Thermal magnetization of the spin-½ Heisenberg antiferromagnet in a field on the branched chain at T = 6

The infinite branched chain has sites A, B and C in each cell (x). With a bare letter meaning cell 0, the bonds of type 1 are the translates of A–C and A–C(−1); those of type 2 are the translates of A–B. Each site has Pauli matrices σ = (X, Y, Z), and H is the sum of σᵢ·σⱼ over bonds of type 1, (1/2) σᵢ·σⱼ over bonds of type 2 and −Zᵢ over sites. Bound ⟨Z₁⟩, where spin 1 is on A, in any equilibrium state at temperature T = 6 that has all of H's symmetries.

Bounds are rounded outwards (lower ones down, upper ones up), unless marked "about". Gaps come from the printed numbers.

In equilibrium no local operator a can lower the free energy, which gives the energy–entropy balance ⟨a†[H,a]⟩/T ≥ ⟨a†a⟩ ln(⟨a†a⟩/⟨aa†⟩). The right side is convex, and so at least its tangent (1 + t)⟨a†a⟩ − c⟨aa†⟩ whenever c ≥ eᵗ.

Number the nearby sites 2 = C, 3 = C(−1), 4 = B, 5 = A(1). Then [H, X₁] = −2iZ₁Y₂ + 2iY₁Z₂ − 2iZ₁Y₃ + 2iY₁Z₃ − iZ₁Y₄ + iY₁Z₄ − 2iY₁ and [H, Z₁] = −2iY₁X₂ + 2iX₁Y₂ − 2iY₁X₃ + 2iX₁Y₃ − iY₁X₄ + iX₁Y₄, and so on. Symmetry, with complex conjugation, reduces the averages needed below to m₁ = ⟨Z₁⟩, m₂ = ⟨Z₂⟩, m₃ = ⟨X₁X₂⟩, m₄ = ⟨Z₁Z₂⟩, m₅ = ⟨X₁X₄⟩, m₆ = ⟨Z₁Z₄⟩, m₇ = ⟨Z₄⟩, m₈ = ⟨Z₁Z₅⟩ and m₉ = ⟨X₁X₅⟩. Each inequality is scaled to whole numbers.

For a lower bound:
a = X₂ − iY₂ has ⟨a†a⟩ = 2 + 2m₂, ⟨aa†⟩ = 2 − 2m₂ and ⟨a†[H,a]⟩ = 4 − 8m₁ + 4m₂ − 8m₃ − 8m₄, and with t = 1, c = 11/4 gives 13 − 8m₁ − 53m₂ − 8m₃ − 8m₄ ≥ 0.
a = X₁ + iY₁ has ⟨a†a⟩ = 2 − 2m₁, ⟨aa†⟩ = 2 + 2m₁ and ⟨a†[H,a]⟩ = −4 + 4m₁ + 8m₂ − 8m₃ − 8m₄ − 2m₅ − 2m₆ + 2m₇, and with t = 1, c = 11/4 gives 5 + 61m₁ + 8m₂ − 8m₃ − 8m₄ − 2m₅ − 2m₆ + 2m₇ ≥ 0.
The positive operator (1 + Z₂Z₅)(1 + Z₁Z₅) gives 1 + 2m₄ + m₈ ≥ 0.
The positive operator (1 − X₁X₅)(1 − Y₁Y₅) gives 1 − m₈ − 2m₉ ≥ 0.
The positive operator (1 + X₂X₅)(1 + X₁X₅) gives 1 + 2m₃ + m₉ ≥ 0.
Added with weights 1, 7, 15, 15, 30, these make 108 + 419m₁ + 3m₂ − 4m₃ − 34m₄ − 14m₅ − 14m₆ + 14m₇ ≥ 0. As no m exceeds 1 in size, m₁ ≥ −191/419, about −0.456.

For an upper bound:
a = X₂ + iY₂ has ⟨a†a⟩ = 2 − 2m₂, ⟨aa†⟩ = 2 + 2m₂ and ⟨a†[H,a]⟩ = −4 + 8m₁ + 4m₂ − 8m₃ − 8m₄, and with t = 1, c = 11/4 gives 5 + 8m₁ + 61m₂ − 8m₃ − 8m₄ ≥ 0.
a = X₁ − iY₁ has ⟨a†a⟩ = 2 + 2m₁, ⟨aa†⟩ = 2 − 2m₁ and ⟨a†[H,a]⟩ = 4 + 4m₁ − 8m₂ − 8m₃ − 8m₄ − 2m₅ − 2m₆ − 2m₇, and with t = 3/2, c = 9/2 gives 14 − 40m₁ − 4m₂ − 4m₃ − 4m₄ − m₅ − m₆ − m₇ ≥ 0.
Added with weights 1, 15, these make 215 − 592m₁ + m₂ − 68m₃ − 68m₄ − 15m₅ − 15m₆ − 15m₇ ≥ 0. As no m exceeds 1 in size, m₁ ≤ 397/592, about 0.671.

Imposing this for every a on k connected sites, at 12 equally spaced t up to ±1.1, with stationarity and positive density matrices on k + 1 sites, is a semidefinite program. Gaps are relative to a 14-site cluster's uncertified 0.099.
k | shapes of k sites | unknown averages | m₁ ≥ | m₁ ≤ | gap | time
1 | 3 | 7 | −0.452 | 0.561 | 1023% | 0.2 s
2 | 2 | 23 | −0.077 | 0.268 | 348% | 0.3 s
3 | 3 | 76 | 0.016 | 0.182 | 168% | 5 s

At k = 3, the range is [−1.000, 1.000] without the balance inequalities, [−0.182, 0.399] with only the negative t, [0.001, 0.192] with only the positive t, and [0.011, 0.188] with four t up to ±0.9. Leaving out stationarity gives [−0.001, 0.199]. At other temperatures, with the t spaced to suit, it is [0.032, 0.043] at T = 24, [0.046, 0.086] at T = 12, [−0.197, 0.381] at T = 3 and [−0.573, 0.578] at T = 3/2.